A donor in a parabolic well and a perpendicular magnetic field

The confinement has ω_z = 1, and B = 1 lies along z. In effective atomic units and without spin, H = ½(p + A)² + ½z² − 1/r, with A = (−½y, ½x, 0). Enclose E, the lowest level with L_z = m = −2 and even parity under z → −z, in the 3D continuum.

Bounds, including intermediate ones, are rounded outwards (lower ones down, upper ones up), and each ε up to which W ≥ 0 is proved is rounded down. Gaps and percentages come from the printed numbers.

In this sector H = H₀ − 1/r with H₀ = ½p² + 0.125ρ² + ½z² − 1, where ρ² = x² + y². Its transverse frequency is 0.5. Its spectrum in the sector starts at E₀ = 3·0.5 + 0.5·1 − 1 = 1.

Dropping the harmonic terms leaves the Coulomb level n = 3, so E ≥ −1/18 − 1. By the diamagnetic inequality, 0.355(p + A)² − 1/r ≥ −0.5/0.71. The rest of H is at least 0.4142, so E ≥ −0.2901. The tangent 0.125ρ² ≥ 0.927 − 1.71875/ρ² turns |m| = 2 into 0.75 and n into 1.75, so dropping the well in z, E ≥ −0.2363. Giving 0.11p² to the attraction puts its level n = 3 at −(1/18)/0.22. Then H₀ − 0.11p² starts at 2·√0.78 − 1 ≥ 0.7663. Together, E ≥ 0.5137. From above, the trial function r² e^(−λr) with nℓ = 3d has ⟨H⟩ = 0.5λ² − (1/3)λ − 1 + 2.5/λ², and λ = 1.6 gives E ≤ 0.7233.

To prove E ≥ ε, show that H − ε has no negative eigenvalue. For a share t of the kinetic energy, write H − ε = [t(p² + λ²)/2 − 1/r] + W. The bracket is diagonal in the Sturmians, which are Coulomb functions with the common exponent λ and ⟨1/r⟩ = 1. Its entries are tλn − 1, with n = radial nodes + ℓ + 1, so only the first few are negative. If W ≥ 0, then W ≥ WP(PWP)⁻¹PW for any projector P (Aronszajn), and with P on a few Sturmians that leaves a finite matrix. For one function φ, with w = ⟨s, Wφ⟩ on each Sturmian s, the determinant changes sign, so that one negative eigenvalue is lifted, if ⟨φ, Wφ⟩ + Σw²/(tλn − 1) < 0. Sturmians left out of a table have w = 0.

Take t = 0.1743, λ = 1.8 and ε = 0.5341. Then H₀ − 0.08715p² starts at 2·√0.8257 − 1 ≥ 0.81736. That is at least ε + tλ²/2 = 0.816466, so W ≥ 0. For the single Sturmian φ with nℓ = 3d,
  Wφ = [4.45878/r − 3.1541 + 0.125ρ² + ½z²]φ.
The table has each operator's element between s and φ at λ = 1. By scaling, w is their sum with the weights −3.1541/1.8 ≈ −1.7523, 0.125/1.8³ ≈ 0.021433 and 0.5/1.8³ ≈ 0.085734, plus 4.45878 for s = φ.
s (nℓ) | overlap | ρ² | z² | w | tλn − 1 | w²/(tλn − 1)
3d | 3 | 36 | 6 | 0.4879 | −0.05878 | −4.050
4d | −√6/2 | −18√6 | −3√6 | 0.5711 | 0.25496 | 1.279
5d | 0 | 36√21/7 | 6√21/7 | 0.8419 | 0.5687 | 1.246
5g | 0 | −30√7/7 | 30√7/7 | 0.7291 | 0.5687 | 0.9347
6d | 0 | −9√14/7 | −3√14/14 | −0.1718 | 0.88244 | 0.03345
6g | 0 | 3√70/7 | −3√70/7 | −0.2306 | 0.88244 | 0.06026
The last column and ⟨φ, Wφ⟩ = 0.4879 add up to −0.0087 < 0. That lifts the bracket's only negative entry, so E ≥ 0.5341.

Now P takes all Sturmians with n ≤ N. The upper bound is Rayleigh–Ritz's in the same shells, with its own λ, and both are checked in interval arithmetic.
N | functions | λ | t | lower | upper | gap/binding | seconds, given λ
3 | 1 | 1.8 | 0.1742 | 0.533 | 0.73 | 0.43 | 0.01
4 | 2 | 2.4 | 0.1188 | 0.535 | 0.638 | 0.22 | 0.01
5 | 4 | 2 | 0.1517 | 0.5386 | 0.564 | 0.055 | 0.02
7 | 9 | 2 | 0.1515 | 0.53928 | 0.5423 | 0.0066 | 0.02
9 | 16 | 2.5 | 0.1109 | 0.53927 | 0.53967 | 8.7e-4 | 0.02
12 | 30 | 4 | 0.05109 | 0.539446 | 0.5394776 | 6.9e-5 | 0.02
16 | 56 | 4 | 0.05109 | 0.53947370 | 0.53947399 | 6.3e-7 | 0.03
λ and t are only roughly tuned in each row, so a row can do worse than an earlier bound. The binding energy obeys 0.46052601 ≤ E₀ − E ≤ 0.46052630, and relative gaps use its lower end. The earlier lower bounds fall short of the best upper one by 346% (free atom), 180% (diamagnetic inequality), 168% (tangent), 5.6% (shared kinetic energy) and 1.2% (one-function projection).

Keeping only the lowest angular momenta, at N = 12 and the same λ, with t searched afresh:
max ℓ | its weight in ψ at N = 16 (uncertified) | lower | upper
2 | 0.9632 | 0.526 | 0.611
4 | 0.0353 | 0.53924 | 0.5443
6 | 0.0014 | 0.539429 | 0.53975
8 | 5.4e-5 | 0.539440 | 0.539490

At N = 12 and λ = 4, a small t leaves more Sturmians with tλn < 1, and a large t makes W ≥ 0 fail sooner:
t | 1/(tλ) | W ≥ 0 is proved up to ε = | lower
0.005 | 50.0 | 0.9549 | none found
0.01 | 25.0 | 0.9099 | none found
0.03 | 8.33 | 0.7297 | 0.53904
0.05109 | 4.89 | 0.5395 | 0.539446
0.1 | 2.50 | 0.0973 | 0.097

The best Ritz function's moments (uncertified), with the first trial's in brackets, are ⟨1/r⟩ ≈ 0.479 (0.533), ⟨ρ²⟩ ≈ 5.21 (4.69) and ⟨z²⟩ ≈ 0.477 (0.781).

Other levels, bounded the same way:
sector | level | lower | upper | level − E ≥ | ≤
m = 0, even in z | 1 | −0.10429 | −0.10428 | −0.64377 | −0.64375
m = 0, odd in z | 1 | 1.30976 | 1.30978 | 0.77028 | 0.77031
m = −1, even in z | 1 | 0.39258 | 0.39261 | −0.14690 | −0.14686

The sector's lowest level of H + gρ² is concave in g, and its slope is the mean ⟨ρ²⟩. So the chords between lower bounds at ±g and E ≤ 0.53947399 enclose that mean.
g | lower at g | lower at −g | mean ≥ | ≤
0.04 | 0.73462279 | 0.31307615 | 4.87 | 5.66
0.004 | 0.56016108 | 0.51848312 | 5.171 | 5.248
0.0004 | 0.54155586 | 0.53738852 | 5.2046 | 5.2137
The magnetic moment is −dE/dB = 1 − 0.25⟨ρ²⟩, so it lies between −0.3035 and −0.3011.